Completing the square for a sextic single well

(a) A particle on the line has H = −d²/dx² + V with V = x⁶ − x/4 (ħ²/2m = 1). E₀ is its lowest energy. Bound E₀ from below by factorizing H, and from above by a trial state.
(b) As in (a), with V = x⁶ − x.
(c) As in (a), with V = x⁶ − 9x.

Bounds are rounded outwards (lower ones down, upper ones up). Gaps, and the percentages by which bounds miss, come from the rounded numbers as printed.

(a) For real W(x), integrating ‖ψ′ + Wψ‖² by parts gives H = A†A + U, with A = d/dx + W and U = V + W′ − W². As A†A ≥ 0, E₀ ≥ inf U, and a number lies under U if the difference can be written with no negative term.

With W = ax, U = x⁶ − a²x² − x/4 + a, and inf U is largest near a = 0.888. For W = 2x/3,
  W′ = 2/3 and W² = 4x²/9
  U = x⁶ − 4x²/9 − x/4 + 2/3
  U − 3/8 = x⁶ − 4x²/9 − x/4 + 7/24 = (x − 2/3)²[(x + 2/3)²(x² + 8/9) + 1981/19224] + (289/6408)(x − 191/153)² ≥ 0
so E₀ ≥ 3/8 = 0.375.

With W = bx³ + ax, U = (1 − b²)x⁶ − 2abx⁴ + (3b − a²)x² − x/4 + a, and inf U is largest near a = 1.00 and b = 0.635. For W = 19x³/30 + x,
  W′ = 19x²/10 + 1 and W² = 361x⁶/900 + 19x⁴/15 + x²
  U = 539x⁶/900 − 19x⁴/15 + 9x²/10 − x/4 + 1
  U − 24/25 = (x − 1)²[(539/900)(x² + x − 1/8)² + (43/22860)(x + 127/40)² + 36097x²/457200] + (529/8000)(x − 29/69)² ≥ 0
so E₀ ≥ 24/25 = 0.96.

Upper bound. The mean energy of any trial state is at least E₀. Take ψ = φ = e^(−x²), so that ψ′/φ = −2x. Averaging over the normalized φ², x is Gaussian with mean 0 and variance 1/4, so ⟨x⟩ = 0, ⟨x²⟩ = 1/4 and ⟨x⁶⟩ = 15/64. Then
  kinetic = ⟨4x²⟩ = 1
  potential = ⟨x⁶ − x/4⟩ = 15/64
and E₀ ≤ 1 + 15/64 = 79/64 < 1.235.

So 0.960 ≤ E₀ ≤ 1.235, a gap of 22% of the zero-point energy (1.25). Numerically (uncertified) E₀ ≈ 1.1388. On the same scale the lower bounds 0.375 and 0.960 miss it by 61% and 14%, and the upper by 7.7%. In the numerical state, and for the last W, ⟨A†A⟩ makes up 6% of E₀ − 24/25 and ⟨U − 24/25⟩ the other 94%.

(b) With W = ax², U = x⁶ − a²x⁴ + (2a − 1)x, and inf U is largest near a = 0.500. For W = x²/2,
  W′ = x and W² = x⁴/4
  U = x⁶ − x⁴/4
  U + 1/432 = x⁶ − x⁴/4 + 1/432 = (x² − 1/6)²(x² + 1/12) ≥ 0
so E₀ ≥ −1/432 > −0.003.

With W = bx³ + ax, U = (1 − b²)x⁶ − 2abx⁴ + (3b − a²)x² − x + a, and inf U is largest near a = 0.798 and b = 0.775. For W = 3x³/4 + 3x/4,
  W′ = 9x²/4 + 3/4 and W² = 9x⁶/16 + 9x⁴/8 + 9x²/16
  U = 7x⁶/16 − 9x⁴/8 + 27x²/16 − x + 3/4
  U − 7/12 = 7x⁶/16 − 9x⁴/8 + 27x²/16 − x + 1/6 = (x − 1/3)²[(x + 4/3)²[(7/16)(x − 1)² + 1/72] + (1/8)(x − 4/3)² + 673/2376] + (25/792)(x − 37/45)² ≥ 0
so E₀ ≥ 7/12 > 0.583.

With W = kx³ + bx + a, U = (1 − k²)x⁶ − 2bkx⁴ − 2akx³ + (3k − b²)x² − (2ab + 1)x + b − a², and inf U is largest near a = −0.288, b = 1.07 and k = 0.620. For W = 3x³/5 + 43x/40 − 3/10,
  W′ = 9x²/5 + 43/40 and W² = 9x⁶/25 + 129x⁴/100 − 9x³/25 + 1849x²/1600 − 129x/200 + 9/100
  U = 16x⁶/25 − 129x⁴/100 + 9x³/25 + 1031x²/1600 − 71x/200 + 197/200
  U − 91/100 = (x + 9/8)²[(16/25)(x² − 9x/8 + 1/4)² + (1/100)(x − 9/8)² + 9/1600] + (1/1200)(x − 39/32)² + 59x²/19200 ≥ 0
so E₀ ≥ 91/100 = 0.91.

Upper bound. Take ψ = φ = e^(−(x − 1/4)²), so that ψ′/φ = 1/2 − 2x. Averaging over the normalized φ², x is Gaussian with mean 1/4 and variance 1/4, so ⟨x⟩ = 1/4, ⟨x²⟩ = 5/16 and ⟨x⁶⟩ = 1741/4096. Then
  kinetic = ⟨4x² − 2x + 1/4⟩ = 5/4 − 1/2 + 1/4 = 1
  potential = ⟨x⁶ − x⟩ = 1741/4096 − 1/4 = 717/4096
and E₀ ≤ 1 + 717/4096 = 4813/4096 < 1.176.

So 0.910 ≤ E₀ ≤ 1.176, a gap of 16% of the zero-point energy (1.63). Numerically (uncertified) E₀ ≈ 1.0500. On the same scale the lower bounds −0.003, 0.583 and 0.910 miss it by 65%, 29% and 8.6%, and the upper by 7.7%. In the numerical state, and for the last W, ⟨A†A⟩ makes up 5% of E₀ − 91/100 and ⟨U − 91/100⟩ the other 95%.

(c) With W = ax³, U = (1 − a²)x⁶ + 3ax² − 9x, and inf U is largest near a = 0.864. For W = 2x³/3,
  W′ = 2x² and W² = 4x⁶/9
  U = 5x⁶/9 + 2x² − 9x
  U + 20/3 = 5x⁶/9 + 2x² − 9x + 20/3 = (x − 1)²[(x + 1)²(5x²/9 + 10/9) + 13/24] + (25/8)(x − 19/15)² ≥ 0
so E₀ ≥ −20/3 > −6.67.

With W = bx² + a, U = x⁶ − b²x⁴ − 2abx² + (2b − 9)x − a², and inf U is largest near a = −1.79 and b = 1.99. For W = 2x² − 29/16,
  W′ = 4x and W² = 4x⁴ − 29x²/4 + 841/256
  U = x⁶ − 4x⁴ + 29x²/4 − 5x − 841/256
  U + 17/4 = x⁶ − 4x⁴ + 29x²/4 − 5x + 247/256 = (x − 5/4)²[(x² + 5x/4 − 3/4)² + (5/8)(x − 1/4)² + 577/48256] + (9025/96512)(x − 49/190)² ≥ 0
so E₀ ≥ −17/4 = −4.25.

Upper bound. Take ψ = φ = e^(−9(x − 5/6)²/4), so that ψ′/φ = 15/4 − 9x/2. Averaging over the normalized φ², x is Gaussian with mean 5/6 and variance 1/9, so ⟨x⟩ = 5/6, ⟨x²⟩ = 29/36 and ⟨x⁶⟩ = 72085/46656. Then
  kinetic = ⟨81x²/4 − 135x/4 + 225/16⟩ = 261/16 − 225/8 + 225/16 = 9/4
  potential = ⟨x⁶ − 9x⟩ = 72085/46656 − 15/2 = −277835/46656
and E₀ ≤ 9/4 − 277835/46656 < −3.70.

So −4.25 ≤ E₀ ≤ −3.70, a gap of 13% of the zero-point energy (4.22). Numerically (uncertified) E₀ ≈ −3.914. On the same scale the lower bounds −6.67 and −4.25 miss it by 65% and 8.0%, and the upper by 5.1%. In the numerical state, and for the last W, ⟨A†A⟩ makes up 12% of E₀ + 17/4 and ⟨U + 17/4⟩ the other 88%.